Quantum Max Cut on a hexagonal prism

On 12 qubits, hᵢⱼ = (1 − SWAPᵢⱼ)/2 projects on a singlet. Bound the top eigenvalue λ of Σ hᵢⱼ over the 18 edges 1–2, 1–6, 1–7, 2–3, 2–8, 3–4, 3–9, 4–5, 4–10, 5–6, 5–11, 6–12, 7–8, 7–12, 8–9, 9–10, 10–11, 11–12.

Bounds are rounded outwards (lower ones down, upper ones up). Percentages come from the printed bounds, and the share of λ that the matching achieves is rounded down.

Any state's score bounds λ from below. A maximum cut, {1,3,5,8,10,12} | {2,4,6,7,9,11}, takes every edge, and scores 18/2 as a product state. Singlets on the matching 1–7, 2–8, 3–9, 4–10, 5–11, 6–12 leave 1/4 on the other edges, and score 6 + 12/4 = 9.

From above, a star of d edges has Σh ≤ (d+1)/2, so the positive parts of 2⟨h⟩ − 1 form a fractional matching. Its dual, yᵢ + yⱼ ≥ 1 with y = 1 on {1,3,5,8,10,12} (0 elsewhere), gives λ ≤ (18 + 6)/2 = 12.

Squares of Hermitian operators are nonnegative, and expand by h² = h and {hᵢⱼ, hᵢₖ} = (hᵢⱼ + hᵢₖ − hⱼₖ)/2. Images are under the 24 symmetries generated by (1 2)(3 6)(4 5)(7 8)(9 12)(10 11), (1 6 5 4 3 2)(7 12 11 10 9 8) and (1 7)(2 8)(3 9)(4 10)(5 11)(6 12).
  (2 − (h₁,₂ + h₁,₆ + h₁,₇))² = 4 − 2(h₁,₂ + h₁,₆ + h₁,₇) − 0.5(h₂,₆ + h₂,₇ + h₆,₇), weight 1, 12 images
The weighted sum is ≥ 0, with constant 12×4 = 48. Dropping non-edges, each coefficient of −h should reach 4:
  12 edges like 1–2: 2×2 = 4
  1–7, 2–8, 3–9, 4–10, 5–11, 6–12: 2×2 = 4
So λ ≤ 48/4 = 12.

Diagonalization certifies 11.51324 ≤ λ ≤ 11.51325. Measured from the lower end, the stars are 4.2% off and these squares 4.2%. At level k of a hierarchy, a semidefinite program finds the best sum of squares of degree-k polynomials in Paulis or swaps:
  Pauli level 1 (7 moments): λ ≤ 18.0001, 56% off
  swap level 1 (97 moments): λ ≤ 11.6688, 1.4% off
  Pauli level 2 (97 moments, 0.1 s): λ ≤ 11.5668, 0.47% off
  swap level 1 plus products of two edges (380 moments, 0.6 s): λ ≤ 11.51338, 0.0012% off

Uncertified ⟨h⟩ at swap level 1 (in brackets, the top eigenstate), for one edge of each symmetry class: 0.64 (0.62) on 1–2, 0.67 (0.68) on 1–7.

Total spin 6 scores 0. For each lower total spin S, the top eigenvalue, and its bound from swap level 1 with ⟨hS²⟩ = S(S+1)⟨h⟩ imposed:
  S = 5, irrep [11,1], dimension 12 − 1 = 11: 3; bound 3.054
  S = 4, irrep [10,2], dimension 66 − 12 = 54: 5.721; bound 5.981
  S = 3, irrep [9,3], dimension 220 − 66 = 154: 7.978; bound 8.325
  S = 2, irrep [8,4], dimension 495 − 220 = 275: 9.724; bound 10.002
  S = 1, irrep [7,5], dimension 792 − 495 = 297: 10.887; bound 11.114
  S = 0, irrep [6,6], dimension 924 − 792 = 132: 11.513; bound 11.669
Only S = 0 has a bound reaching λ.

By the printed squares alone, the matching achieves 9/12 ≥ 75.0% of λ.